The one-dimensional soft-Coulomb model of [Li–H–H]⁺

Four electrons on a continuous line repel by w(r) = 1/√(r² + 1), in atomic units. Fixed nuclei of charges 3, 1 and 1 at x = −3, 0 and 3 attract each with v(x) = −3/√((x + 3)² + 1) − 1/√(x² + 1) − 1/√((x − 3)² + 1). E is the lowest singlet, and E′ the lowest triplet. Nuclear repulsion is not included.

Bounds, including those on v and orbital energies, are rounded outwards (lower ones down, upper ones up). Gaps come from the printed numbers.

Cutting the line at ±13 with Neumann conditions can only lower E, and v ≥ −0.438 outside. With one, two, three or four electrons out there, their repulsion dropped and the rest bounded as below, the energy is at least −6.243 − 0.438 = −6.681, −4.937 − 2 × 0.438 = −5.813, −2.846 − 3 × 0.438 = −4.160 or −4 × 0.438 = −1.752. So a lower bound for |x| < 13 holds on the whole line, up to −6.681.

At the nuclei, v(−3) = −3 − 1/√10 − 1/√37 = −3.481, v(0) = −3/√10 − 1 − 1/√10 = −2.265 and v(3) = −3/√37 − 1/√10 − 1 = −1.809. Inside the cuts, orbitals 1 to 5 have energies of at least −2.846, −2.071, −1.711, −1.455, −1.150. Dropping w gives E ≥ −2 × 2.846 − 2 × 2.071 = −9.834.

A preliminary trial state gives E ≤ −7.05. Bazley's inequality w ≥ P[P(w + c)⁻¹P]⁻¹P − c holds for any projection P and shift c > 0. If P keeps the orbital products with energy under the cutoff −7.05 + 6c, all others stay at or above −7.05, and a finite matrix gives the bound. Projected singly, the pairs in the orbitals (1,1,2,2), even or odd under exchange, would trade means for harmonic means:
pair | number | ⟨w⟩ | 1/⟨1/(w + 0.02)⟩ − 0.02
(1,1) even | 1 | 0.781 | 0.723
(1,2) odd | 3 | 0.511 − 0.066 ≈ 0.445 | 0.391
(1,2) even | 1 | 0.511 + 0.066 ≈ 0.577 | 0.468
(2,2) even | 1 | 0.591 | 0.461
First order is about −9.834 + 0.781 + 3 × 0.445 + 0.577 + 0.591 ≈ −6.550. The cutoff −6.93 keeps 107 singlets and gives −7.072. The best trial state's main configurations in the first eight orbitals have these uncertified weights.
orbitals | energy | in that matrix's lowest state | in the best trial state
(1,1,2,3) | −2 × 2.846 − 2.071 − 1.711 = −9.474 | 0.3426 | 0.3426
(1,1,2,4) | −2 × 2.846 − 2.071 − 1.455 = −9.218 | 0.3280 | 0.3240
(1,1,2,2) | −2 × 2.846 − 2 × 2.071 = −9.834 | 0.2059 | 0.2051
(1,1,3,4) | −2 × 2.846 − 1.711 − 1.455 = −8.858 | 0.0239 | 0.0249
(1,1,3,3) | −2 × 2.846 − 2 × 1.711 = −9.114 | 0.0213 | 0.0224
(1,1,2,5) | −2 × 2.846 − 2.071 − 1.150 = −8.913 | 0.0228 | 0.0217
(1,2,2,3) | −2.846 − 2 × 2.071 − 1.711 = −8.699 | 0.0115 | 0.0110
all others | – | 0.0440 | 0.0483

Rayleigh–Ritz with walls at ±13 gives upper bounds, and gaps are relative to w's effect, 2.78.
c | cutoff | Neumann states | lower | upper | gap | time
0.02 | −6.93 | 107 | −7.072 | −7.051 | 0.76% | 0.13 s
0.15 | −6.15 | 258 | −7.0620 | −7.0525 | 0.34% | 0.22 s
0.3 | −5.25 | 634 | −7.0576 | −7.0534 | 0.15% | 0.51 s
So −7.0576 ≤ E ≤ −7.0534. Removing electrons in turn (the least spin is lowest, by Lieb–Mattis) leaves [Li–H–H]²⁺ in [−6.2409, −6.2393], costing 0.8125 to 0.8183, then [Li–H–H]³⁺ in [−4.93625, −4.93623], costing 1.30305 to 1.30467, then [Li–H–H]⁴⁺ in [−2.84557, −2.84556], costing 2.09066 to 2.09069.

The same method encloses the other state.
state | bound without w (inside the cuts) | main orbitals and weight | lower | upper | minus E
lowest triplet | −9.474 | (1,1,2,4), 46% | −6.9857 | −6.9811 | [0.0677, 0.0765]

Moving the three nuclei gives:
spacings | nuclear repulsion | that plus E | E′ − E
2, 2 | 4w(2) + 3w(4) = 2.5165 | [−5.2839, −5.2795] | [0.2022, 0.2117]
2.5, 2.5 | 4w(2.5) + 3w(5) = 2.0739 | [−5.3090, −5.3048] | [0.1209, 0.1330]
3, 3 | 4w(3) + 3w(6) = 1.75811 | [−5.2995, −5.2952] | [0.0677, 0.0765]
3.5, 3.5 | 4w(3.5) + 3w(7) = 1.5231 | [−5.2859, −5.2787] | [0.0300, 0.0447]
4.5, 4.5 | 4w(4.5) + 3w(9) = 1.1990 | [−5.2628, −5.2549] | [0.0005, 0.0165]
So along this path the total has a local minimum between (2, 2) and (3, 3).